Barta's rule for the spin-1/2 XXZ model on a graph of six sites and nine bonds

The bonds ⟨ij⟩ are 1–2, 2–3, 2–4, 2–5, 2–6, 3–4, 3–6, 4–5, 5–6. H = Σ J [SᵢˣSⱼˣ + SᵢʸSⱼʸ + Δ SᵢᶻSⱼᶻ], in the sector whose total Sᶻ is N below its maximum. Does Barta's rule, that E₀ ≥ min Hψ/ψ for positive ψ, apply to the lowest level E₀ of the sector named? Enclose that level.
  (a) N = 3; J = 4 on 1–2 and 8 elsewhere; Δ = 1; even under the site swap (3 4)(5 6), even under the site swap (3 5)(4 6) and odd under ↑ ↔ ↓
  (b) N = 3; J = 4 on 3–4, 3–6, 4–5, 5–6 and 8 elsewhere; Δ = −1/2; even under the site swap (3 4)(5 6), even under the site swap (3 5)(4 6) and odd under ↑ ↔ ↓
  (c) N = 3; J = 4; Δ = 0; even under the site swap (3 4)(5 6), even under the site swap (3 5)(4 6) and odd under ↑ ↔ ↓

Bounds are rounded outwards (lower ones down, upper ones up). Percentages come from the rounded numbers as printed.

(a) The amplitudes (with their weights) are ψ₁ on ↓↓↓↑↑↑ (8), ψ₂ on ↓↑↓↓↑↑ (4), ψ₃ on ↓↑↓↑↓↑ (4), ψ₄ on ↓↑↓↑↑↓ (4). The weight w counts the configurations that share an amplitude, up to a sign. H is symmetric for the squared norm Σ wψ², and ⟨H⟩ = Σ wψ(Hψ)/Σ wψ². Now
  (Hψ)₁ = 5ψ₁ + 4ψ₂ + 4ψ₃ + 4ψ₄
  (Hψ)₂ = 8ψ₁ − 3ψ₂ + 8ψ₃
  (Hψ)₃ = 8ψ₁ + 8ψ₂ − 11ψ₃ + 8ψ₄
  (Hψ)₄ = 8ψ₁ + 8ψ₃ − 3ψ₄
The rule needs every off-diagonal element of H to be negative or zero. Around ψ₂ → ψ₁ → ψ₃ → ψ₂ the elements are 8, 4, 8. An odd number are positive, and changing the signs of amplitudes keeps the elements' product. So they cannot all be made negative, and the rule does not apply.

For an upper bound, ψ = (0, −1, 2, −1) has Hψ = (0, 19, −38, 19) and ⟨H⟩ = (−76 − 304 − 76)/(4 + 16 + 4) = −19. Yet (1, 1, 1, 1) goes to (17, 13, 13, 13), from which the rule would give the false E₀ ≥ 13.

Making every off-diagonal element negative can only lower E₀, as replacing ψ by |ψ| shows, and then the rule holds. That matrix maps (3, 5, 9, 5) to (−61, −111, −203, −111), so E₀ ≥ −203/9 ≥ −22.5556. Completing squares keeps the signs:
  ⟨ψ|H + 19|ψ⟩ = 16(ψ₁ + 2ψ₂ + ψ₃)² + 16(ψ₁ + ψ₃ + 2ψ₄)² + 160ψ₁² ≥ 0,
so E₀ ≥ −19. The bounds meet, so E₀ = −19.

(b) Now
  (Hψ)₁ = 5ψ₁ + 4ψ₂ + 4ψ₃ + 4ψ₄
  (Hψ)₂ = 8ψ₁ − 3ψ₂ + 4ψ₃
  (Hψ)₃ = 8ψ₁ + 4ψ₂ − ψ₃ + 4ψ₄
  (Hψ)₄ = 8ψ₁ + 4ψ₃ − 3ψ₄
Around ψ₂ → ψ₁ → ψ₃ → ψ₂ the elements are 8, 4, 4, so again the rule does not apply.

For an upper bound, ψ = (−2, 5, −3, 5) has Hψ = (18, −43, 27, −43) and ⟨H⟩ = (−288 − 860 − 324 − 860)/(32 + 100 + 36 + 100) = −583/67 ≤ −8.7014. Yet (3, 2, 2, 2) goes to (39, 26, 38, 26), from which the rule would give the false E₀ ≥ 13.

With its off-diagonal elements made negative, H maps (5, 7, 8, 7) to (−63, −93, −104, −93), so E₀ ≥ −93/7 ≥ −13.2858. Better,
  ⟨ψ|H + 35/4|ψ⟩ = (1/23)(32ψ₁ + 23ψ₂ + 16ψ₃)² + (1/23)(32ψ₁ + 16ψ₃ + 23ψ₄)² + (3/1541)(−96ψ₁ + 67ψ₃)² + (202/67)ψ₁² ≥ 0,
so E₀ ≥ −35/4.

Hence −8.75 ≤ E₀ ≤ −8.7014, a gap of 0.50% of the trial energy's depth below the best unsymmetrized configuration (at 1). Numerically (uncertified) E₀ ≈ −8.7031, so the lower bound has 97% of the slack.

(c) Now
  (Hψ)₁ = 4ψ₁ + 2ψ₂ + 2ψ₃ + 2ψ₄
  (Hψ)₂ = 4ψ₁ − 2ψ₂ + 4ψ₃
  (Hψ)₃ = 4ψ₁ + 4ψ₂ − 2ψ₃ + 4ψ₄
  (Hψ)₄ = 4ψ₁ + 4ψ₃ − 2ψ₄
Around ψ₂ → ψ₁ → ψ₃ → ψ₂ the elements are 4, 2, 4, so again the rule does not apply.

For an upper bound, ψ = (1, −7, 9, −7) has Hψ = (−6, 54, −70, 54) and ⟨H⟩ = (−48 − 1512 − 2520 − 1512)/(8 + 196 + 324 + 196) = −1398/181 ≤ −7.7237. Yet (3, 2, 2, 2) goes to (24, 16, 24, 16), from which the rule would give the false E₀ ≥ 8.

With its off-diagonal elements made negative, H maps (3, 6, 8, 6) to (−28, −56, −76, −56), so E₀ ≥ −19/2 = −9.5. Better,
  ⟨ψ|H + 39/5|ψ⟩ = (4/145)(20ψ₁ + 29ψ₂ + 20ψ₃)² + (4/145)(20ψ₁ + 20ψ₃ + 29ψ₄)² + (4/5945)(−220ψ₁ + 41ψ₃)² + (8152/205)ψ₁² ≥ 0,
so E₀ ≥ −39/5.

Hence −7.8 ≤ E₀ ≤ −7.7237, a gap of 0.99% of the trial energy's depth below the best unsymmetrized configuration (at 0). Numerically E₀ ≈ −7.7278, so the lower bound has 95% of the slack.